A ferromagnet with one antiferromagnetic bond on a graph of eight sites and ten bonds

For spins ½, Dᵢⱼ = 1/4 − Sᵢ·Sⱼ projects a pair on its singlet. Up to which K is the polarized state, of energy 0, a ground state?
  (a) H = D₁₂ + D₁₃ + D₂₄ + D₃₅ + D₃₆ + D₄₅ + D₄₆ + D₅₇ + D₆₈ − K·D₇₈
  (b) H = 3D₁₃ + 3D₂₄ + 4D₃₅ + 4D₃₆ + 4D₄₅ + 4D₄₆ + 3D₅₇ + 3D₆₈ + 3D₇₈ − K·D₁₂
  (c) H = 2D₁₂ + D₁₃ + 2D₃₅ + D₃₆ + D₄₅ + 2D₄₆ + D₅₇ + 2D₆₈ + 2D₇₈ − K·D₂₄

Bounds are rounded outwards (lower ones down, upper ones up).

(a) By the octopus inequality of Caputo, Liggett and Richthammer, a star of positive couplings obeys Σᵢ JᵢDₖᵢ ≥ Σ JᵢJⱼDᵢⱼ/ΣJ, summed over the pairs of its ends, just as a star of conductances equals a mesh. Remove sites 1, 2, 3, 4, 5 and 6 in turn:
  D₁₂ + D₁₃ ≥ (1/2)D₂₃
  (1/2)D₂₃ + D₂₄ ≥ (1/3)D₃₄
  (1/3)D₃₄ + D₃₅ + D₃₆ ≥ (1/7)D₄₅ + (1/7)D₄₆ + (3/7)D₅₆, making (8/7)D₄₅ and (8/7)D₄₆
  (8/7)D₄₅ + (8/7)D₄₆ ≥ (4/7)D₅₆, making D₅₆
  D₅₆ + D₅₇ ≥ (1/2)D₆₇
  (1/2)D₆₇ + D₆₈ ≥ (1/3)D₇₈
So H ≥ (1/3 − K)D₇₈, whatever the number of flipped spins.

One flipped spin with amplitudes cᵢ has 2⟨ψ|Dᵢⱼ|ψ⟩ = (cᵢ − cⱼ)². Take the network's voltages, in reverse order: c₇ = 6, c₈ = 0,
  c₆ = (2c₈ + c₇)/3 = 2
  c₅ = (c₇ + c₆)/2 = 4
  c₄ = (c₅ + c₆)/2 = 3
  c₃ = (3c₅ + 3c₆ + c₄)/7 = 3
  c₂ = (2c₄ + c₃)/3 = 3
  c₁ = (c₂ + c₃)/2 = 3
Then 2⟨ψ|H|ψ⟩ = 1² + 1² + 1² + 1² + 2² + 2² − 6²K = 12 − 36K. The threshold is exactly K = 1/3 ≈ 0.3333.

Subtracting the mean of c leaves this unchanged, and makes the squared norm 92 − 24²/8 = 20. At K = 1, then, the ground-state energy is at least 1/3 − 1 = −2/3 ≥ −0.6667 and at most (12 − 36)/(2·20) = −3/5 = −0.6. Numerically (uncertified) it is −0.618.

(b) Remove sites 7, 8, 3, 4, 5 and 6 in turn:
  3D₅₇ + 3D₇₈ ≥ (3/2)D₅₈
  (3/2)D₅₈ + 3D₆₈ ≥ D₅₆
  3D₁₃ + 4D₃₅ + 4D₃₆ ≥ (12/11)D₁₅ + (12/11)D₁₆ + (16/11)D₅₆, making (27/11)D₅₆
  3D₂₄ + 4D₄₅ + 4D₄₆ ≥ (12/11)D₂₅ + (12/11)D₂₆ + (16/11)D₅₆, making (43/11)D₅₆
  (12/11)D₁₅ + (12/11)D₂₅ + (43/11)D₅₆ ≥ (144/737)D₁₂ + (516/737)D₁₆ + (516/737)D₂₆, making (120/67)D₁₆ and (120/67)D₂₆
  (120/67)D₁₆ + (120/67)D₂₆ ≥ (60/67)D₁₂, making (12/11)D₁₂
So H ≥ (12/11 − K)D₁₂.

The voltages are c₁ = 22, c₂ = 0,
  c₆ = (c₁ + c₂)/2 = 11
  c₅ = (43c₆ + 12c₁ + 12c₂)/67 = 11
  c₄ = (3c₂ + 4c₅ + 4c₆)/11 = 8
  c₃ = (3c₁ + 4c₅ + 4c₆)/11 = 14
  c₈ = (2c₆ + c₅)/3 = 11
  c₇ = (c₅ + c₈)/2 = 11
Then 2⟨ψ|H|ψ⟩ = 3·8² + 3·8² + 4·3² + 4·3² + 4·3² + 4·3² − 22²K = 528 − 484K. The threshold is exactly K = 12/11 ≈ 1.0909.

The squared norm becomes 1228 − 88²/8 = 260. At K = 2, then, the ground-state energy is at least 12/11 − 2 = −10/11 ≥ −0.9091 and at most (528 − 968)/(2·260) = −11/13 ≤ −0.8461. Numerically it is −0.854.

(c) Remove sites 1, 7, 8, 3, 5 and 6 in turn:
  2D₁₂ + D₁₃ ≥ (2/3)D₂₃
  D₅₇ + 2D₇₈ ≥ (2/3)D₅₈
  (2/3)D₅₈ + 2D₆₈ ≥ (1/2)D₅₆
  (2/3)D₂₃ + 2D₃₅ + D₃₆ ≥ (4/11)D₂₅ + (2/11)D₂₆ + (6/11)D₅₆, making (23/22)D₅₆
  (4/11)D₂₅ + D₄₅ + (23/22)D₅₆ ≥ (8/53)D₂₄ + (92/583)D₂₆ + (23/53)D₄₆, making (18/53)D₂₆ and (129/53)D₄₆
  (18/53)D₂₆ + (129/53)D₄₆ ≥ (774/2597)D₂₄, making (22/49)D₂₄
So H ≥ (22/49 − K)D₂₄.

The voltages are c₂ = 49, c₄ = 0,
  c₆ = (43c₄ + 6c₂)/49 = 6
  c₅ = (22c₄ + 23c₆ + 8c₂)/53 = 10
  c₃ = (6c₅ + 3c₆ + 2c₂)/11 = 16
  c₈ = (3c₆ + c₅)/4 = 7
  c₇ = (c₅ + 2c₈)/3 = 8
  c₁ = (2c₂ + c₃)/3 = 38
Then 2⟨ψ|H|ψ⟩ = 2·11² + 22² + 2·6² + 10² + 10² + 2·6² + 2² + 2·1² + 2·1² − 49²K = 1078 − 2401K. The threshold is exactly K = 22/49 ≈ 0.4490.

The squared norm becomes 4350 − 134²/8 = 4211/2. At K = 1, then, the ground-state energy is at least 22/49 − 1 = −27/49 ≥ −0.5511 and at most (1078 − 2401)/(2·(4211/2)) = −1323/4211 ≤ −0.3141. Numerically it is −0.359.